Ground state of 3 logarithmic charges on the half-line x > −4 beside 2 fixed charges

3 classical unit charges move on the half-line x > −4, with the pair energy −ln|x − x′|. Each also has the energy U(x) = x − 5 ln|x + 4| − 5 ln|x|, from a uniform field, a charge 5 fixed at −4 and a charge 5 fixed at 0. Find the lowest energy E₀, and how many charges lie on each side of 0.

Bounds, including the cost of any other n, are rounded outwards (lower ones down, upper ones up). Gaps come from the printed bounds.

With the order fixed, and the number n of charges left of 0, every term is convex, so the energy lies above its tangent plane and a stationary point is that sector's minimum. Following Stieltjes, let y = Π(x − x_i). The force on x_i from the other mobile charges is y″/(2y′), and must equal U′ = 1 − 5/(x + 4) − 5/x. So (x² + 4x)y″ + (−2x² + 12x + 40)y′ vanishes at all 3 zeros of y, and is a multiple of y. The leading power fixes the factor as −6x + λ, with λ still free.

Moving −6xy to the left leaves a tridiagonal eigenvalue problem for λ:
1 ↦ 6x
x ↦ 4x² + 12x + 40
x² ↦ 2x³ + 26x² + 88x
x³ ↦ 42x³ + 144x²
The leading minors of λ minus this matrix, by the three-term recursion, are
λ
λ² − 12λ − 240
λ³ − 38λ² − 280λ + 6240
λ⁴ − 80λ³ + 1028λ² + 21456λ − 192960

The last has 4 real roots. Each gives a y with a different n, as isolating its zeros in interval arithmetic shows, so every sector is covered. Σx and E use the unrounded zeros.
λ | Σx | zeros | n | E, at least
−14.498 | 28.249 | 5.601, 9.071, 13.577 | 0 | −47.753299
7.692 | 17.154 | −2.445, 7.433, 12.166 | 1 | −44.6702
31.012 | 5.494 | −2.777, −1.949, 10.22 | 2 | −37.3175
55.793 | −6.897 | −2.983, −2.325, −1.588 | 3 | −25.5665
Each sector attains its E, so −47.753299 ≤ E₀ ≤ −47.753298, with n = 0. Any other n costs at least 3.0 more. For n = 0, y ≈ x³ − 28.25x² + 250.0x − 689.8.

Cluster bounds, for comparison. Averaging over all subsets of m charges, E is 6/(m(m − 1)) times the mean energy of a subset in the weaker field tU, with t = (m − 1)/2. The same equation gives a subset's minimum. The last column is the gap per pair, relative to the unit coupling.
m | t | best positions | minimum | factor | lower bound | gap
2 | 1/2 | 6.148, 12.683 | −16.18181 | 3 | −48.546 | 26%